A four-state model of the dipole moment μ_z of cyanate, bounded by hand

Cyanate, NCO⁻, is linear, in the order N–C–O along z. It has N–C = 1.19 Å and C–O = 1.23 Å. Take the Coulomb Hamiltonian Ĥ of 12 electrons (10 more are frozen) in 9 orbitals: 6σ² 1π⁴ 7σ² 2π⁴ of Hartree–Fock (RHF) in aug-cc-pVDZ, and the lowest 3 of the 4 virtual combinations closest to the STO-3G space. A is the dipole moment μ_z, Σqz over all charges q, about the centre of nuclear charge (in D).

Keep only the RHF determinant Φ and the normalized parts 2π² → 3π² of ĤΦ, 2π → 3π of AΦ and 1π² → 3π² of ĤΦ. In that order, rounding defines a finite model. With rows separated by semicolons, the energy above Φ's, in 0.01 Eh, is
H = [0, 24, 0, 17; 24, 129, −6, 13; 0, −6, 71, 9; 17, 13, 9, 160],
and A = 1.511 + 0.1B, with
B = [0, 0, 66, 0; 0, −4, 80, 0; 66, 80, −2, 0; 0, 0, 0, 78].
Enclose ⟨B⟩ in the lowest eigenvector ψ of H, whose eigenvalue is E₀. Bounds are rounded outwards.

The bounds on s² and 2sΔ, and the second proof's energy U, are rounded up before they are used. Widths and the percentage come from the printed numbers.

Without its first row and column, H has Gershgorin discs that start at 129 − 6 − 13 = 110, 71 − 6 − 9 = 56 and 160 − 13 − 9 = 138. By interlacing, its second eigenvalue is at least β = 56. The discs of B give −148 ≤ B ≤ 144. A trial vector with mean energy U and variance σ² is within an angle of ψ whose sine s obeys s² ≤ σ²/(σ² + (β − U)²). If B has mean b and variance Δ² in it, splitting ψ along and across it gives b − 2sΔ − s²(b + 148) ≤ ⟨B⟩ ≤ b + 2sΔ + s²(144 − b).

Φ itself has U = b = 0, σ² = 24² + 17² = 865 and Δ² = 66² = 4356. So s² ≤ 865/(865 + 56²) ≈ 0.217, 2sΔ ≤ 61.5, and ⟨B⟩ lies in [−94, 93].

First-order perturbation theory gives (1, −24/129, 0/71, −17/160), and 20 times that rounds to v = (20, −4, 0, −2). Then v·v = 420, Hv = (−130, −62, 6, −32) and Bv = (0, 16, 1000, −156), so U = −2288/420 ≈ −5.4476, σ² = 21804/420 − U² ≈ 22.238, b = 248/420 ≈ 0.590 and Δ² = 1024592/420 − b² ≈ 2439. So s² ≤ 22.238/(22.238 + 61.448²) ≈ 0.00586, 2sΔ ≤ 7.57, and ⟨B⟩ lies in [−8, 10].

Correcting each entry but the first by its residual over H_ii − U gives (20, −4 + 83.8/134.4, −6/76.4, −2 + 42.9/165.4), and 5 times that rounds to v = (100, −17, 0, −9). Then v·v = 10370, Hv = (−561, 90, 21, 39) and Bv = (0, 68, 5240, −702), so U = −57981/10370 ≈ −5.5912247, σ² = 324783/10370 − U² ≈ 0.057686, b = 5162/10370 ≈ 0.498 and Δ² = 27955028/10370 − b² ≈ 2696. So s² ≤ 0.057686/(0.057686 + 61.591²) ≈ 1.53×10⁻⁵, 2sΔ ≤ 0.407, and ⟨B⟩ lies in [0.08, 0.91].

A second proof needs no gap. If H + λB − L is positive, its mean in ψ gives λ⟨B⟩ ≥ L − E₀ ≥ L − U, with U = −5.59122 from the last v. Each L is just under the lowest eigenvalue of H + λB, found numerically, at the best of 12 round λ of each sign. For λ = 0.005 and L = −5.59179 that matrix is [5.59179, 24, 0.33, 17; 24, 134.57179, −5.6, 13; 0.33, −5.6, 76.58179, 9; 17, 13, 9, 165.98179]. Eliminating from the last row up, exactly but shown rounded, leaves [3.850635, 22.668529, −0.591788; 22.668529, 133.553606, −6.304897; −0.591788, −6.304897, 76.093785], then [3.846033, 22.619495; 22.619495, 133.031202], and finally 3.846033 − 22.619495²/133.031202 ≈ 6×10⁻⁶. All pivots are positive, so ⟨B⟩ ≥ (−5.59179 + 5.59122)/0.005 = −0.114.

For λ = −0.005 and L = −5.59381 that matrix is [5.59381, 24, −0.33, 17; 24, 134.61381, −6.4, 13; −0.33, −6.4, 76.60381, 9; 17, 13, 9, 165.20381]. Eliminating from the last row up, exactly but shown rounded, leaves [3.844456, 22.662258, −1.256129; 22.662258, 133.590831, −7.108216; −1.256129, −7.108216, 76.113507], then [3.823725, 22.544949; 22.544949, 132.926997], and finally 3.823725 − 22.544949²/132.926997 ≈ 1×10⁻⁵. All pivots are positive, so ⟨B⟩ ≤ (−5.59381 + 5.59122)/(−0.005) = 0.518.

The second proof's interval is 1.3 times narrower than the first proof's best. Together they put ⟨B⟩ in [0.08, 0.518], and this model's ⟨A⟩ in [1.519, 1.5628] D. Diagonalization (uncertified) gives E₀ = −5.59190, a second eigenvalue of 69.2 against β = 56, and ⟨B⟩ = 0.201, of whose size the width is 218%. With all ¹A₁ states of these orbitals, ⟨A⟩ would be 1.52; the bounds cover neither the truncation nor the rounding.